A two-dimensional donor with Rashba and Dresselhaus couplings, in an in-plane Zeeman field

In effective atomic units, H = ½p² + 1.25σ_xp_y − 1.75σ_yp_x − 2σ_x − 1/r, with Pauli matrices σ. The Rashba and Dresselhaus constants are 1.5 and −0.25, with x along [110]. Enclose E, the lowest level with even parity under x → −x combined with σ_x, in the 2D continuum.

Bounds, including intermediate ones, are rounded outwards (lower ones down, upper ones up). Gaps and percentages come from the printed numbers.

Without the attraction, H₀ has the lowest band ½p² − √((1.25p_y − 2)² + (1.75p_x)²). At its minimum the spin lies along the field, and the energy is E₀ = −1.25²/2 − 2 = −89/32. Below, a label (m, spin) stands for its normalized projection on the mirror sector, so that m = 0 with ↑ has the spinor (|↑⟩ + |↓⟩)/√2.

Absorbing the coupling into a matrix gauge field costs at most (1.5625 + 3.0625)/2, so the diamagnetic inequality gives E ≥ −2 − 2.3125 − 2 = −6.3125. Giving 0.275p² to the attraction puts its lowest level in this sector, n = 1/2, at −2/0.55. Then the band of H₀ − 0.275p² starts at −1.75²/0.9 − 0.45·2²/3 ≥ −4.003. Together, E ≥ −7.640. From above, the trial function e^(−λr) with n, m, spin = 1/2, 0, ↑ has ⟨H⟩ = 0.5λ² − 2λ − 2, and λ = 2 gives E ≤ −4.

To prove E ≥ ε, show that H − ε has no negative eigenvalue. For a share t of the kinetic energy, write H − ε = [t(p² + λ²)/2 − 1/r] + W. The bracket is diagonal in the Sturmians, which are Coulomb functions with the common exponent λ and ⟨1/r⟩ = 1. Its entries are tλn − 1, with n = radial nodes + |m| + ½, so only the first few are negative. If W ≥ 0, then W ≥ WP(PWP)⁻¹PW for any projector P (Aronszajn), and with P on a few Sturmians that leaves a finite matrix. For one function φ, with w = ⟨s, Wφ⟩ on each Sturmian s, the determinant changes sign, so that one negative eigenvalue is lifted, if ⟨φ, Wφ⟩ + Σw²/(tλn − 1) < 0. Sturmians left out of a table have w = 0.

Take t = 0.49, λ = 3 and ε = −5.89. Then the band of H₀ − 0.245p² starts at −1.75²/1.02 − 0.51·2²/3 ≥ −3.68246. That is at least ε + tλ²/2 = −3.685, so W ≥ 0. For the single Sturmian φ with n, m, spin = 1/2, 0, ↑,
  Wφ = [0.765/r + 1.39 + 1.25σ_xp_y − 1.75σ_yp_x − 2σ_x]φ.
The table has each operator's element between s and φ at λ = 1. By scaling, w is their sum with the weights 1.39/3 ≈ 0.46333, 1.25, −1.75 and −2/3 ≈ −0.66667, plus 0.765 for s = φ.
s (n, m, spin) | overlap | σ_xp_y | σ_yp_x | σ_x | w | tλn − 1 | w²/(tλn − 1)
1/2, 0, ↑ | 1/2 | 0 | 0 | 1/2 | 0.6633 | −0.265 | −1.660
3/2, 0, ↑ | −1/2 | 0 | 0 | −1/2 | 0.1017 | 1.205 | 0.008583
3/2, 1, ↑ | 0 | √2/4 | √2/4 | 0 | −0.1768 | 1.205 | 0.02594
3/2, 1, ↓ | 0 | √2/4 | −√2/4 | 0 | 1.061 | 1.205 | 0.9342
The last column and ⟨φ, Wφ⟩ = 0.6633 add up to −0.028 < 0. That lifts the bracket's only negative entry, so E ≥ −5.89.

A mixture φ = Σ c·s does better, at t = 0.29, λ = 4 and ε = −5.47. Then the band of H₀ − 0.145p² starts at −1.75²/1.42 − 0.71·2²/3 ≥ −3.10336. That covers ε + tλ²/2 = −3.15. With ⟨X⟩ for ⟨s, Xφ⟩ at λ = 4,
  w = ⟨s, Wφ⟩ = 2.84·n·c − 2.53⟨1⟩ + 1.25⟨σ_xp_y⟩ − 1.75⟨σ_yp_x⟩ − 2⟨σ_x⟩.
s (n, m, spin) | c | ⟨1⟩ | ⟨σ_xp_y⟩ | ⟨σ_yp_x⟩ | ⟨σ_x⟩ | w | tλn − 1 | w²/(tλn − 1)
1/2, 0, ↑ | 20 | 3.0000 | −1.7678 | 1.7678 | 3.0000 | 9.5066 | −0.42 | −215.18
3/2, 0, ↑ | −4 | −4.0000 | 0.61237 | −0.61237 | −4.0000 | 2.9171 | 0.74 | 11.499
3/2, 1, ↑ | 0 | 0 | 7.071068 | 7.071068 | −2.091506 | 0.64748 | 0.74 | 0.567
3/2, 1, ↓ | −5 | −2.0915 | 7.0711 | −7.0711 | 0 | 5.2048 | 0.74 | 36.608
5/2, 0, ↑ | 0 | 1.00000 | 1.76777 | −1.76777 | 1.00000 | 0.77331 | 1.9 | 0.315
5/2, 1, ↑ | 0 | 0 | −2.4495 | −2.4495 | 1.7075 | −2.1903 | 1.9 | 2.5250
5/2, 1, ↓ | 1 | 1.7075 | −2.4495 | 2.4495 | 0 | −4.5685 | 1.9 | 10.985
5/2, 2, ↑ | 0 | 0 | −4.3301 | −4.3301 | 0 | 2.1651 | 1.9 | 2.4672
7/2, 0, ↑ | 0 | 0 | −0.61237 | 0.61237 | 0 | −1.8371 | 3.06 | 1.10
7/2, 1, ↑ | 0 | 0 | 0 | 0 | −0.35355 | 0.70710 | 3.06 | 0.163
7/2, 1, ↓ | 0 | −0.353553 | 0 | 0 | 0 | 0.89449 | 3.06 | 0.261
7/2, 2, ↑ | 0 | 0 | 1.11803 | 1.11803 | 0 | −0.55902 | 3.06 | 0.102
Here Σ cw = 147.9 and the last column sums to −148.6. Their total is negative, so E ≥ −5.47.

Now P takes all Sturmians with n ≤ N. The upper bound is Rayleigh–Ritz's in the same shells, with its own λ, and both are checked in interval arithmetic.
N | functions | λ | t | lower | upper | gap/binding | seconds, given λ
1/2 | 1 | 3 | 0.49 | −5.89 | −4.0 | 0.72 | 0.009
3/2 | 4 | 3 | 0.44 | −5.466 | −5.320 | 0.055 | 0.009
5/2 | 9 | 2.5 | 0.51 | −5.4250 | −5.406 | 0.0072 | 0.009
9/2 | 25 | 3 | 0.43 | −5.419056 | −5.41887 | 7.1e-5 | 0.01
13/2 | 49 | 3 | 0.43 | −5.4189981 | −5.4189965 | 6.1e-7 | 0.01
The binding energy obeys 2.6377465 ≤ E₀ − E ≤ 2.6377481, and relative gaps use its lower end. The earlier lower bounds fall short of the best upper one by 34% (diamagnetic inequality), 84% (shared kinetic energy), 18% (one-function projection) and 1.9% (mixture).

Perturbation theory from −2 adds −2 at first order, and −2.3125 (|m| = 1) at second order. Its total, −6.313, is below the best lower bound by 34% of the binding energy.

Keeping only the lowest angular momenta, at N = 9/2 and the same λ, with t searched afresh:
max abs(m) | its weight in ψ at N = 13/2 (uncertified) | lower | upper
0 | 0.7947 | −5.81 | −3.9
1 | 0.2027 | −5.438 | −5.403
2 | 0.0021 | −5.41984 | −5.4163
3 | 4.5e-4 | −5.41910 | −5.41880

The best Ritz function's moments (uncertified), with the first trial's in brackets, are ⟨1/r⟩ ≈ 4.60 (4.00), ⟨r⟩ ≈ 0.415 (0.500), ⟨σ_xp_y⟩ ≈ −1.02 (0), ⟨σ_yp_x⟩ ≈ 0.883 (0) and ⟨σ_x⟩ ≈ 0.855 (1.00).

Other levels, bounded the same way:
sector | level | lower | upper | level − E ≥ | ≤
odd mirror parity | 1 | −3.6955 | −3.6954 | 1.7234 | 1.7236

The sector's lowest level of H + gσ_x is concave in g, and its slope is the mean ⟨σ_x⟩. So the chords between lower bounds at ±g and E ≤ −5.4189965 enclose that mean.
g | lower at g | lower at −g | mean ≥ | ≤
0.6 | −4.9192758 | −5.9424042 | 0.832 | 0.873
0.06 | −5.3678078 | −5.4704216 | 0.8531 | 0.8571
0.006 | −5.4138684 | −5.4241301 | 0.85468 | 0.85560